Free energy of the repulsive lattice gas on the king's-move lattice

The infinite king's-move lattice has a site at each integer (x,y). Bonds join sites that differ by (1,0), (0,1), (1,−1) or (1,1). Each site holds n = 0 or 1 particles. The Boltzmann weight has a factor (1/2)^(nᵢnⱼ) for each bond and 2^nᵢ for each site. Bound κ = lim Z^(1/N), where Z sums these weights on a rectangle of N sites with free boundaries. The free energy per site is −kT ln κ.

Bounds are rounded outwards (lower ones down, upper ones up). Gaps and percentages come from the printed numbers.

Let λₙ and μₙ be the growth factors of Z per row on an open strip and on a cylinder, with rows of n sites. Building Z column by column instead uses a matrix S that is symmetric, because the weights are mirror symmetric. Rayleigh's principle for S, with half of a strip as trial vector, gives κ^(n−m) ≥ λₙ/λₘ for odd m < n, and tr Sⁿ gives κⁿ ≤ μₙ for even n (Calkin–Wilf).

Each growth factor is the top eigenvalue of a transfer matrix T. Rows equivalent under spatial symmetry form one class. Entry (i, j) sums the weights of all rows of class j that can follow one of class i.

Strip of 1, on 0, 1: T = [1 2; 1 1], so λ₁ = 1 + √2 ≈ 2.4142.
Strip of 2, on 00, 01, 11: 8T = [8 32 16; 8 16 4; 8 8 1] has the characteristic factor x³ − 25x² − 264x + 384, so λ₂ ≈ 4.0890.
Cylinder of 2, joined both ways round, on 00, 01, 11: 64T = [64 256 64; 64 96 8; 64 32 1] maps (55, 29, 20) to (12224, 6464, 4468), so 12224/55 ≤ 64μ₂ ≤ 4468/20. Numerically, μ₂ ≈ 3.4788.
Strip of 3, on 000, 001, 010, 011, 101, 111: 64T = [64 256 128 256 256 128; 64 192 64 96 128 32; 64 128 64 64 64 16; 64 96 32 24 32 4; 64 128 32 32 64 8; 64 64 16 8 16 1] maps (25, 15, 11, 8, 10, 6) to (12224, 7424, 5472, 3928, 4816, 2966), so 4816/10 ≤ 64λ₃ ≤ 5472/11. Numerically, λ₃ ≈ 7.6746.
Cylinder of 3, on 000, 001, 011, 111: 512T = [512 3072 3072 512; 512 1536 768 64; 512 768 192 8; 512 384 48 1] maps (39, 19, 12, 9) to (119808, 58944, 36936, 27849), so 119808/39 ≤ 512μ₃ ≤ 58944/19. Numerically, μ₃ ≈ 6.0308.
Strip of 4, on 0000, 0001, 0010, 0011, 0101, 0110, 0111, 1001, 1011, 1111: 512T = [512 2048 2048 2048 4096 1024 2048 2048 4096 1024; 512 1536 1536 1280 2048 512 768 1024 1536 256; 512 1536 1024 768 1536 256 384 1024 1024 128; 512 1280 768 576 768 128 160 512 384 32; 512 1024 768 384 768 128 128 512 384 32; 512 1024 512 256 512 64 64 512 256 16; 512 768 384 160 256 32 24 256 96 4; 512 1024 1024 512 1024 256 256 512 512 64; 512 768 512 192 384 64 48 256 128 8; 512 512 256 64 128 16 8 128 32 1] maps (59, 35, 28, 20, 18, 16, 12, 21, 13, 9) to (420352, 250624, 200320, 141856, 128672, 110736, 83108, 148544, 90888, 62345), so 110736/16 ≤ 512λ₄ ≤ 250624/35. Numerically, λ₄ ≈ 13.893.
Cylinder of 4, on 0000, 0001, 0011, 0101, 0111, 1111: 4096T = [4096 32768 32768 32768 32768 4096; 4096 20480 12288 12288 7168 512; 4096 12288 4608 4096 1536 64; 4096 12288 4096 5120 1536 64; 4096 7168 1536 1536 320 8; 4096 4096 512 512 64 1] maps (42, 21, 12, 12, 8, 6) to (1933312, 957440, 547200, 553344, 362032, 270854), so 270854/6 ≤ 4096μ₄ ≤ 553344/12. Numerically, μ₄ ≈ 11.167.

Each eigenvalue lies between a Rayleigh quotient and the largest ratio (Tv)ᵢ/vᵢ of a positive vector (Collatz–Wielandt), and what follows uses those enclosures unrounded, or the exact values. The table skips some odd n, takes the best m, and gives the least gap so far in ln κ over the estimated entropy, Δ ≈ 0.584 per site.
n | m | κ ≥ | κ ≤ | gap/Δ | time
2 | 1 | 1.6937 | 1.8652 | 17% | <0.01 s
3 | 1 | 1.7829 | – | 7.7% | <0.01 s
4 | 3 | 1.8102 | 1.8281 | 1.7% | <0.01 s
5 | 3 | 1.8211 | – | 0.66% | <0.01 s
6 | 5 | 1.8246 | 1.8266 | 0.19% | <0.01 s
8 | 7 | 1.82628 | 1.82651 | 0.022% | <0.01 s
10 | 9 | 1.826474 | 1.826500 | 0.0024% | 0.01 s
12 | 11 | 1.8264963 | 1.8264992 | 0.00027% | 0.04 s
14 | 13 | 1.82649879 | 1.82649912 | 3.1×10⁻⁵% | 0.2 s
16 | 15 | 1.826499078 | 1.826499116 | 3.6×10⁻⁶% | 0.7 s

Parity matters here: λ₃/λ₂ = 1.877 exceeds κ and μ₃^(1/3) = 1.8202 is below κ. In ln κ, the row n = 4 lies 1.5% of Δ below the best lower bound and 0.15% above the best upper one, whereas the naive λ₄^(1/4) = 1.931 lies 9.5% above the upper.

Altogether 0.602401062 ≤ ln κ ≤ 0.602401084. Averaging each interaction independently, like Pauling, gives κ ≈ 3 × (7/9)² × 49/81 = 1.0979, whose logarithm lies 87% of Δ below the lower bound.